Josephson-coupled rotors on a graph of six sites and six bonds

Each site has an angle θᵢ of period 2π, with Lᵢ = −i∂/∂θᵢ and θᵢⱼ = θᵢ − θⱼ. Enclose the lowest eigenvalue E₀ of
  (a) H = 3L₁² + L₂² + L₃² + L₄² + L₅² + 3L₆² − 20 cos θ₁₂ − 60 cos θ₂₃ − 60 cos θ₂₄ − 60 cos θ₃₅ − 60 cos θ₄₅ − 20 cos θ₅₆
  (b) H = 3L₁² + L₂² + L₃² + L₄² + 3L₅² + L₆² − 30 cos θ₁₂ − 60 cos θ₂₃ − 60 cos θ₂₄ − 60 cos θ₃₅ − 30 cos θ₄₅ − 16 cos θ₅₆
  (c) H = 2L₁² + L₂² + 2L₃² + 2L₄² + L₅² + 2L₆² − 16 cos θ₁₂ − 16 cos θ₂₃ − 6 cos θ₂₄ − 16 cos θ₃₅ − 6 cos θ₄₅ − 16 cos θ₅₆
  (d) H = 3L₁² + 3L₂² + 3L₃² + 3L₄² + 3L₅² + 3L₆² − 60 cos θ₁₂ − 16 cos θ₂₃ − 16 cos θ₂₄ − 16 cos θ₃₅ − 16 cos θ₄₅ − 60 cos θ₅₆

Bounds are rounded outwards (lower ones down, upper ones up). Percentages come from the rounded numbers as printed.

(a) For positive ψ, the least value of Hψ/ψ is a lower bound (Barta). Take ln ψ = cos θ₁₂ + (5/2) cos θ₂₃ + (5/2) cos θ₂₄ + (5/2) cos θ₃₅ + (5/2) cos θ₄₅ + cos θ₅₆. With aᵢⱼ for its coefficients and sᵢ = Σⱼ aᵢⱼ, Lᵢ²ψ/ψ = Σⱼ aᵢⱼ cos θᵢⱼ − (Σⱼ aᵢⱼ sin θᵢⱼ)², and by Cauchy–Schwarz the square is at most sᵢΣⱼ aᵢⱼ sin²θᵢⱼ. The sites have s = 1, 6, 5, 5, 6, 1. For H = Σ CᵢLᵢ² − Σ Jᵢⱼ cos θᵢⱼ, a bond with cosine c then contributes at least −aᵢⱼ(Cᵢsᵢ + Cⱼsⱼ)(1 − c²) − [Jᵢⱼ − aᵢⱼ(Cᵢ + Cⱼ)]c:
  1–2, 5–6: −9(1 − c²) − 16c ≥ −145/9, at c = 8/9
  2–3, 2–4, 3–5, 4–5: −(55/2)(1 − c²) − 55c ≥ −55, at c = 1
Adding the minima, E₀ ≥ −2270/9 ≥ −252.2223.

For an upper bound, take cos⁶(θ₁₂/2) cos²⁰(θ₂₃/2) cos²⁰(θ₂₄/2) cos²⁰(θ₃₅/2) cos⁶(θ₅₆/2). These bonds form a tree, so their angles are independent. A power n has ⟨cos θ⟩ = n/(n + 1), and adds n²/(8n − 4) to ⟨L²⟩ at each end. A bond outside the tree has the product of these means along its path, as the sines average to 0. So ⟨H⟩ = 4·(9/11) + 2·(100/39) + 2·(100/39) + 2·(100/39) + 4·(9/11) − 20·(6/7) − 60·(20/21) − 60·(20/21) − 60·(20/21) − 60·(20/21)·(20/21)·(20/21) − 20·(6/7) ≤ −235.6144.

Hence −252.2223 ≤ E₀ ≤ −235.6144, a gap of 37% of the trial energy's height above the classical minimum (280 − 235.6144 = 44.3856).

(b) Take ln ψ = (3/2) cos θ₁₂ + (5/2) cos θ₂₃ + (5/2) cos θ₂₄ + 2 cos θ₃₅ + cos θ₄₅ + (1/2) cos θ₅₆. The sites have s = 3/2, 13/2, 9/2, 7/2, 7/2, 1/2. The bonds give
  1–2: −(33/2)(1 − c²) − 24c ≥ −555/22, at c = 8/11
  2–3: −(55/2)(1 − c²) − 55c ≥ −55, at c = 1
  2–4: −25(1 − c²) − 55c ≥ −55, at c = 1
  3–5: −30(1 − c²) − 52c ≥ −788/15, at c = 13/15
  4–5: −14(1 − c²) − 26c ≥ −365/14, at c = 13/14
  5–6: −(11/2)(1 − c²) − 14c ≥ −14, at c = 1
Adding the minima, E₀ ≥ −227.8321.

For an upper bound, take cos⁶(θ₁₂/2) cos¹⁸(θ₂₃/2) cos¹⁸(θ₂₄/2) cos¹²(θ₃₅/2) cos⁴(θ₅₆/2). So ⟨H⟩ = 4·(9/11) + 2·(81/35) + 2·(81/35) + 4·(36/23) + 4·(4/7) − 30·(6/7) − 60·(18/19) − 60·(18/19) − 60·(12/13) − 30·(18/19)·(18/19)·(12/13) − 16·(4/5) ≤ −211.3606.

Hence −227.8321 ≤ E₀ ≤ −211.3606, a gap of 37% of the trial energy's height above the classical minimum (256 − 211.3606 = 44.6394).

(c) Take ln ψ = (3/2) cos θ₁₂ + cos θ₂₃ + (1/2) cos θ₂₄ + cos θ₃₅ + (1/2) cos θ₄₅ + (3/2) cos θ₅₆. The sites have s = 3/2, 3, 2, 1, 3, 3/2. The bonds give
  1–2, 5–6: −9(1 − c²) − (23/2)c ≥ −1825/144, at c = 23/36
  2–3, 3–5: −7(1 − c²) − 13c ≥ −365/28, at c = 13/14
  2–4, 4–5: −(5/2)(1 − c²) − (9/2)c ≥ −181/40, at c = 9/10
Adding the minima, E₀ ≥ −60.4687.

For an upper bound, take cos⁶(θ₁₂/2) cos⁶(θ₂₃/2) cos⁴(θ₂₄/2) cos⁶(θ₃₅/2) cos⁶(θ₅₆/2). So ⟨H⟩ = 3·(9/11) + 3·(9/11) + 3·(4/7) + 3·(9/11) + 3·(9/11) − 16·(6/7) − 16·(6/7) − 6·(4/5) − 16·(6/7) − 6·(4/5)·(6/7)·(6/7) − 16·(6/7) ≤ −51.6512.

Hence −60.4687 ≤ E₀ ≤ −51.6512, a gap of 36% of the trial energy's height above the classical minimum (76 − 51.6512 = 24.3488).

(d) Take ln ψ = 2 cos θ₁₂ + (1/2) cos θ₂₃ + (1/2) cos θ₂₄ + (1/2) cos θ₃₅ + (1/2) cos θ₄₅ + 2 cos θ₅₆. The sites have s = 2, 3, 1, 1, 3, 2. The bonds give
  1–2, 5–6: −30(1 − c²) − 48c ≥ −246/5, at c = 4/5
  2–3, 2–4, 3–5, 4–5: −6(1 − c²) − 13c ≥ −13, at c = 1
Adding the minima, E₀ ≥ −752/5 = −150.4.

For an upper bound, take cos⁸(θ₁₂/2) cos⁶(θ₂₃/2) cos⁶(θ₂₄/2) cos⁶(θ₃₅/2) cos⁸(θ₅₆/2). So ⟨H⟩ = 6·(16/15) + 6·(9/11) + 6·(9/11) + 6·(9/11) + 6·(16/15) − 60·(8/9) − 16·(6/7) − 16·(6/7) − 16·(6/7) − 16·(6/7)·(6/7)·(6/7) − 60·(8/9) ≤ −130.3580.

Hence −150.4 ≤ E₀ ≤ −130.3580, a gap of 37% of the trial energy's height above the classical minimum (184 − 130.358 = 53.642).